Lower bounds from smaller clusters, for charges (−1, −1, −1, −1, +4) of masses (10, 10, 1.5, 1.5, 1) in a plane

Five point charges move in a continuous plane, with H = Σ pᵢ²/2mᵢ + Σᵢ<ⱼ qᵢqⱼ/rᵢⱼ and ħ = 1. Particles 1 to 5 have charges −1, −1, −1, −1, +4 and masses 10, 10, 1.5, 1.5, 1. E is the bottom of the spectrum, at zero total momentum, with identical particles symmetric in space. Labels such as 15 name groups of particles. Bound E by splitting H.

Bounds are rounded outwards (lower ones down, upper ones up). Gaps, and percentages of them, come from the printed numbers.

If H is split into pieces, E is at least the sum of their ground energies. An attraction −g/r with kinetic energy νk²/2, where the momentum k is conjugate to the separation, has the ground energy −2g²/ν. An isolated pair has ν = 1/mᵢ + 1/mⱼ:
attracting pairs | g | ν | energy alone
15, 25 | 4 | 1.1 | −29.09
35, 45 | 4 | 5/3 | −19.2

Drop the repulsions (12, 13, 14, 23, 24, 34) and divide each particle's kinetic energy equally among its attractions. Rounded down, the pairs get ν₁₅ = ν₂₅ = 0.35; ν₃₅ = ν₄₅ = 11/12, so E ≥ −2[2 × 16/0.35 + 2 × 16/(11/12)] ≥ −252.68. Better, particle 5 gives 0.5 to 15 and 0.5 to 25. Then ν₁₅ = ν₂₅ = 0.6; ν₃₅ = ν₄₅ = 2/3, and E ≥ −2[2 × 16/0.6 + 2 × 16/(2/3)] ≥ −202.67.

At zero total momentum p₁ can be eliminated, and any combination Σcₙpₙ with cⱼ − cᵢ = 1 (and c₁ = 0) is conjugate to the separation of i and j. A semidefinite program picks
k₁₅ = 0.377p₂ + 0.406p₃ + 0.406p₄ + p₅, ν₁₅ = 0.702
k₂₅ = −0.377p₂ + 0.029p₃ + 0.029p₄ + 0.623p₅, ν₂₅ = 0.702
k₃₅ = −0.764p₃ + 0.01p₄ + 0.236p₅, ν₃₅ = 1.112
k₄₅ = 0.01p₃ − 0.764p₄ + 0.236p₅, ν₄₅ = 1.112
To three decimals, Σνk² is 0.2p₂² + 0.765p₃² + 0.765p₄² + 1.098p₅² + 0.2p₂·p₃ + 0.2p₂·p₄ + 0.2p₂·p₅ + 0.199p₃·p₄ + 0.2p₃·p₅ + 0.2p₄·p₅, and twice the kinetic energy is 0.2p₂² + 0.767p₃² + 0.767p₄² + 1.1p₅² + 0.2p₂·p₃ + 0.2p₂·p₄ + 0.2p₂·p₅ + 0.2p₃·p₄ + 0.2p₃·p₅ + 0.2p₄·p₅. Unrounded, the latter minus the former is positive semidefinite. So E ≥ −2[2 × 16/0.702 + 2 × 16/1.112] ≥ −148.73.

A triple can also keep part of a repulsion. Each takes a positive part of the kinetic form, which fixes its three ν (rounded here, with their shares of the isolated values; the rest of each is spent in triples that lack that pair). Its energy is at least inf (hφ)/φ for its Hamiltonian h and any φ > 0 (Barta). Here log φ is a polynomial of 255 terms in compactified distances, and Bernstein expansions verify the infimum. With optimized shares:
125: potential −2.56/r₁₅ − 2.56/r₂₅ + 1/r₁₂, with ν₁₅ = 0.6705 (61%), ν₂₅ = 0.6705 (61%), ν₁₂ = 0.0886 (44%). Its pair 15 alone would have −19.55, and the triple is above −37.036.
135 (and likewise 145, 235, 245): potential −0.72/r₁₅ − 1.54/r₃₅ + 1/r₁₃, with ν₁₅ = 0.1538 (14%), ν₃₅ = 0.5116 (31%), ν₁₃ = 0.1828 (24%). Its pair 35 alone would have −9.271, and the triple is above −10.011.
345: potential −0.92/r₃₅ − 0.92/r₄₅ + 1/r₃₄, with ν₃₅ = 0.2906 (17%), ν₄₅ = 0.2906 (17%), ν₃₄ = 0.1865 (14%). Its pair 35 alone would have −5.825, and the triple is above −6.412.
So E ≥ −37.036 − 4 × 10.011 − 6.412 ≥ −83.50.

From above, 300 correlated Gaussians give E ≤ −75.75, in ball arithmetic. Relative to that energy:
pieces | E ≥ | gap | seconds
pairs, equal shares | −252.68 | 234% | –
pairs, tuned shares | −202.67 | 168% | –
pairs, mixed momenta | −148.73 | 96% | 0.03
triples | −83.50 | 10% | 160
Thus −83.50 ≤ E ≤ −75.75, from the row for triples. Triples close 89% of the gap that pairs leave.

The rest is uncertified. The triples' own trial energies add up to −82.45, so up to about 14% of their gap comes from bounding them, and the rest from the splitting. With the repulsions dropped, the best triples would give about −142. In the Gaussian state the repulsion is 13.0 (12), 26.4 (13, 14, 23, 24) and 4.38 (34), or 60% of the pairs' gap of 72.98. Each triple's mean in that state exceeds its bound. The last column is the loss, relative to |E|, of the best splitting without that triple and its copies.
triple | mean | excess, over all copies | loss without it
125 | −35.584 | 1.452 | 22%
135 (×4) | −8.715 | 5.184 | 43%
345 | −5.315 | 1.097 | 5.4%

The relaxations' optimal ⟨1/r⟩, beside the Gaussian state's:
pairs | coupling | pairs' optimum | triples' optimum | Gaussians
12 | +1 | dropped | 12 | 13.0
13, 14, 23, 24 | +1 | dropped | 5.7 | 6.60
15, 25 | −4 | 22.8 | 17 | 16.6
34 | +1 | dropped | 3.5 | 4.38
35, 45 | −4 | 14.4 | 8.7 | 7.81